Bounds on the charge gap of an acyclic C₁₁H₁₃ radical in the Pariser–Parr–Pople model

The molecule is C₁₁H₁₃, with the SMILES [CH2]C(=C)C(=C)C(=C)C(=C)C=C. Its 11 carbons, numbered in that order, have one π orbital each, and the 10 bonds are 1–2–3, 4–5, 6–7, 8–9, 10–11, 2–4, 4–6, 6–8 and 8–10. The Hamiltonian is H = −t Σ hᵢⱼ + U Σ nᵢ↑nᵢ↓ + Σ Vᵢⱼ(nᵢ − 1)(nⱼ − 1), where hᵢⱼ = Σσ (c†ᵢσ cⱼσ + h.c.) hops along a bond. Here t = 2.4 eV and U = 8 eV. The geometry is idealized as flat, with bonds of 1.4 Å and 120° angles; 1–2–4–5, 2–4–6–8, 4–6–8–10 and 6–8–10–11 are trans. The last sum has each pair of atoms once. At r Å apart, Vᵢⱼ is the screened form U/(2√(1 + 0.6117r²)) rounded to 0.01 eV, which at the shortest distances gives 2.70 eV at 1.40 Å, 1.87 eV at 2.42 Å and 1.66 eV at 2.80 Å.

E(N) is the lowest energy of this finite lattice model with N π electrons and any spin. We bound Δ = E(12) + E(10) − 2E(11), the model's ionization energy less its electron affinity.

Bounds are rounded outwards (lower ones down, upper ones up). Differences and percentages come from the printed numbers.

The Hückel levels are ±5.356, ±4.186, ±2.730, ±1.633, ±1.127 and 0 eV, so 11 free electrons leave an open shell, with one in the orbital at 0 eV. Atom by atom, the frontier orbital is (0.71, 0, −0.71, 0, 0, 0, 0, 0, 0, 0, 0) at 0 eV. The interaction alone is least for occupations such as 11111111110, 11111111111 and 21111111111, with 10, 11 and 12 electrons. The graph is bipartite, so particle–hole symmetry gives E(12) = E(10) + 8 eV.

energy | N = 10 | N = 11 | N = 12 | second difference
free electrons | −30.064 | −30.064 | −30.064 | 0.000
least interaction energy | 0 | 0 | 8 | 8
best determinant found (upper bounds) | −18.269 | −16.755 | −10.269 | 4.972
Lanczos vector (upper bounds) | −20.252 | −18.831 | −12.252 | 5.158

The Lanczos vectors have spins 0, 1/2 and 0. To prove Δ > 0, lower bounds on E(10) and E(12) must add up to more than 2×(−18.831) = −37.662 eV. For each N we minimize ⟨H⟩ over moments for which ⟨A†B⟩ is a positive semidefinite matrix and ⟨A†(Σnᵢ − N)⟩ = 0, and verify the dual solution in interval arithmetic. For N = 11 every multiplet has a member with total Sᶻ = ½, so that is fixed too. Rung 0 draws A and B from 1, cᵢσ, nᵢ, nᵢ↑nᵢ↓, cᵢ↑cᵢ↓ and the spins Sᵢ, and each later rung adds a family, all together with adjoints, spin-rotated images and i ↔ j.

rung | added | most moments | seconds | E(10) ≥ | E(11) ≥ | E(12) ≥ | Δ ≥ | Δ ≤
0 | – | 462 | 0.8 | −30.141 | −30.064 | −22.141 | −14.620 | 27.624
1 | nᵢ↓cᵢ↑ on the 11 atoms | 627 | 0.8 | −23.352 | −20.798 | −15.352 | −1.042 | 9.092
2 | c†ᵢσ cⱼσ′ and cᵢσ cⱼσ′ on the 10 bonds | 1417 | 5.7 | −22.099 | −19.772 | −14.099 | 1.464 | 7.040
3 | Sᶻᵢcⱼ↑ + S⁻ᵢcⱼ↓ on the 10 bonds | 1905 | 11 | −21.417 | −19.192 | −13.417 | 2.828 | 5.880
4 | nᵢcⱼ↑ on the 10 bonds | 2662 | 34 | −21.312 | −19.129 | −13.312 | 3.038 | 5.754
5 | c†ⱼ↓cᵢ↑cᵢ↓ on the 10 bonds | 3675 | 73 | −21.094 | −19.072 | −13.094 | 3.474 | 5.640

Rung 2 is the first to prove Δ > 0. By the last, 11 electrons are favoured over both 10 and 12 for every chemical potential between −18.831 + 21.094 = 2.263 and −13.094 + 18.831 = 5.737 eV. The last brackets on the three energies are 0.842, 0.241 and 0.842 eV wide, which makes that on Δ 2.166 eV wide, or 42% of the trial states' |Δ|.

Rung 4 gives these bounds when it is told less about the sector.

rung 4 with | E(10) ≥ | E(11) ≥ | E(12) ≥ | Δ ≥ | Δ ≤
no condition on Sᶻ | −21.312 | −19.180 | −13.312 | 3.038 | 5.856
only ⟨Σnᵢ⟩ = N | −21.312 | −19.180 | −13.312 | 3.038 | 5.856

These are some of the last rung's uncertified moments, with the trial states' in brackets.

moment | N = 10 | N = 11 | N = 12
⟨n₁⟩ | 0.843 (0.616) | 1.000 (1.000) | 1.157 (1.384)
⟨n₂⟩ | 0.924 (0.861) | 1.000 (1.000) | 1.076 (1.139)
⟨n₃⟩ | 0.838 (0.624) | 1.000 (1.000) | 1.162 (1.376)
⟨n₄⟩ | 0.961 (1.004) | 1.000 (1.000) | 1.040 (0.996)
⟨n₅⟩ | 0.898 (0.920) | 1.000 (1.000) | 1.102 (1.080)
⟨n₆⟩ | 0.940 (1.000) | 1.000 (1.000) | 1.060 (1.000)
⟨n₇⟩ | 0.893 (0.993) | 1.000 (1.000) | 1.107 (1.007)
Σ⟨nᵢ↑nᵢ↓⟩ | 1.166 (1.333) | 1.494 (1.538) | 2.166 (2.333)

For the plain Hubbard model on the same graph, in units of t, rung 3 gives:

model | E(10) | E(11) | E(12) | Δ ≥ | trial Δ | Δ ≤
Hubbard, U = 1t | [−10.456, −10.403] | [−10.191, −10.155] | [−9.456, −9.403] | 0.398 | 0.504 | 0.576
Hubbard, U = 2t | [−9.035, −8.754] | [−8.373, −8.270] | [−7.035, −6.754] | 0.470 | 1.032 | 1.238
Hubbard, U = 4t | [−7.239, −6.651] | [−5.903, −5.698] | [−3.239, −2.651] | 0.918 | 2.094 | 2.504